Rydberg blockade on a 16-site patch of the Lieb lattice, at detuning Δ = 0

16 atoms sit on a square grid of spacing 1 (dots are empty):
  .  1  2  3  .
  4  .  5  .  .
  6  7  8  9 10
 11  . 12  .  .
  . 13 14 15  .
  .  . 16  .  .
A radius of 1.6 blockades 29 pairs. No such pair may be doubly excited. In units of half the Rabi frequency, H = −Σ σˣᵢ − Δk on the allowed configurations, where k counts excited atoms and Δ = 0. Bound the lowest energy E₀.

Bounds, including those on Hψ/ψ, ⟨k⟩ and the cliques' levels, are rounded outwards (lower ones down, upper ones up). Widths come from the printed bounds.

Keeping the blockade only inside the cliques {1,2,5}, {3}, {4,6,7}, {8,9,12}, {10}, {11,13}, {14,15,16} enlarges the space, which can only lower the energy. Each clique is then a superatom whose drive grows as √size, with lowest level −√3 > −1.733, −√2 > −1.415 and −√1 = −1, so E₀ ≥ −4×1.733 − 1.415 − 2×1 = −10.347.

Off-diagonal elements are ≤ 0, so E₀ ≥ min Hψ/ψ for any ψ > 0 (Barta). The N(k) configurations with k excitations leave at most F(k) atoms free to be excited. Take ψ = 0.65ᵏ. Then Hψ/ψ (last column) is lowest for an excited set that leaves the most free:
k | N | such a set | its free atoms | F | −k/0.65 − 0.65F ≥
0 | 1 | {} | {1…16} | 16 | −10.4
1 | 16 | {10} | {1…8,11…16} | 14 | −10.64
2 | 91 | {1,3} | {6…16} | 11 | −10.23
3 | 233 | {1,3,10} | {6,7,8,11…16} | 9 | −10.47
4 | 279 | {1,3,6,10} | {8,12…16} | 6 | −10.06
5 | 146 | {1,3,6,8,10} | {13,14,15,16} | 4 | −10.3
6 | 29 | {1,3,6,8,10,13} | {15} | 1 | −9.89
7 | 1 | {1,3,6,8,10,13,15} | {} | 0 | −10.77
So this ψ gives E₀ ≥ −10.77. From above, ψ = 0.6ᵏ weights the rows by N×0.36ᵏ ≈ 1, 5.76, 11.8, 10.9, 4.69, 0.883, 0.0631, 0.000784. The unrounded weights give ⟨k⟩ ≥ 2.438, so E₀ ≤ −(2/0.6)⟨k⟩ ≤ −8.12.

Now let ψ be any function of k. Barta gives E₀ ≥ −10.28 if every ratio r(k) = ψ(k+1)/ψ(k) has F(k)r(k) ≤ 10.28 − k/r(k−1). Rounding each down:
  r(0) = 10.28/16 → 0.6425
  r(1) = (10.28 − 1/0.6425)/14 → 0.6231
  r(2) = (10.28 − 2/0.6231)/11 → 0.6427
  r(3) = (10.28 − 3/0.6427)/9 → 0.6235
  r(4) = (10.28 − 4/0.6235)/6 → 0.6441
  r(5) = (10.28 − 5/0.6441)/4 → 0.6293
  r(6) = (10.28 − 6/0.6293)/1 → 0.7455
and finally 10.28 − 7/0.7455 ≈ 0.89 ≥ 0. This is a tridiagonal eigenproblem with squared off-diagonals (k+1)F(k) = 16, 28, 33, 36, 30, 24, 7. Rayleigh's upper bound replaces F(k) by its mean (k+1)N(k+1)/N(k), giving 16, 2²×91/16 ≈ 22.8, 3²×233/91 ≈ 23.0, 4²×279/233 ≈ 19.2, 5²×146/279 ≈ 13.1, 6²×29/146 ≈ 7.15, 7²×1/29 ≈ 1.69.

Barta's and Rayleigh's bounds, each optimized separately, with parameters counted after symmetry and widths relative to the 8.4065 that driving provably gains:
  ψ(k), from the two tridiagonal eigenvalues (7 parameters): [−10.2775, −8.1559], 25%
  a factor per excited atom (16 parameters): [−9.8323, −8.3664], 17%
  × a function of k (22 parameters): [−9.2624, −8.3734], 11%
  × a factor per free atom (35 parameters, 0.2 s): [−8.5431, −8.4041], 1.7%
  × pair factors at distance 2 in the blockade graph (68 parameters, 0.5 s): [−8.5016, −8.4047], 1.2%
  eigenvector (all 796 configurations): [−8.4066, −8.4065]

Elsewhere ψ(k) gives [−3.57, −3.26] at Δ = −4, [−18.74, −15.55] at Δ = 2 and [−140.36, −140.08] at Δ = 20. For large Δ the ends approach −7Δ − 7/Δ and −7Δ − 1.69/Δ.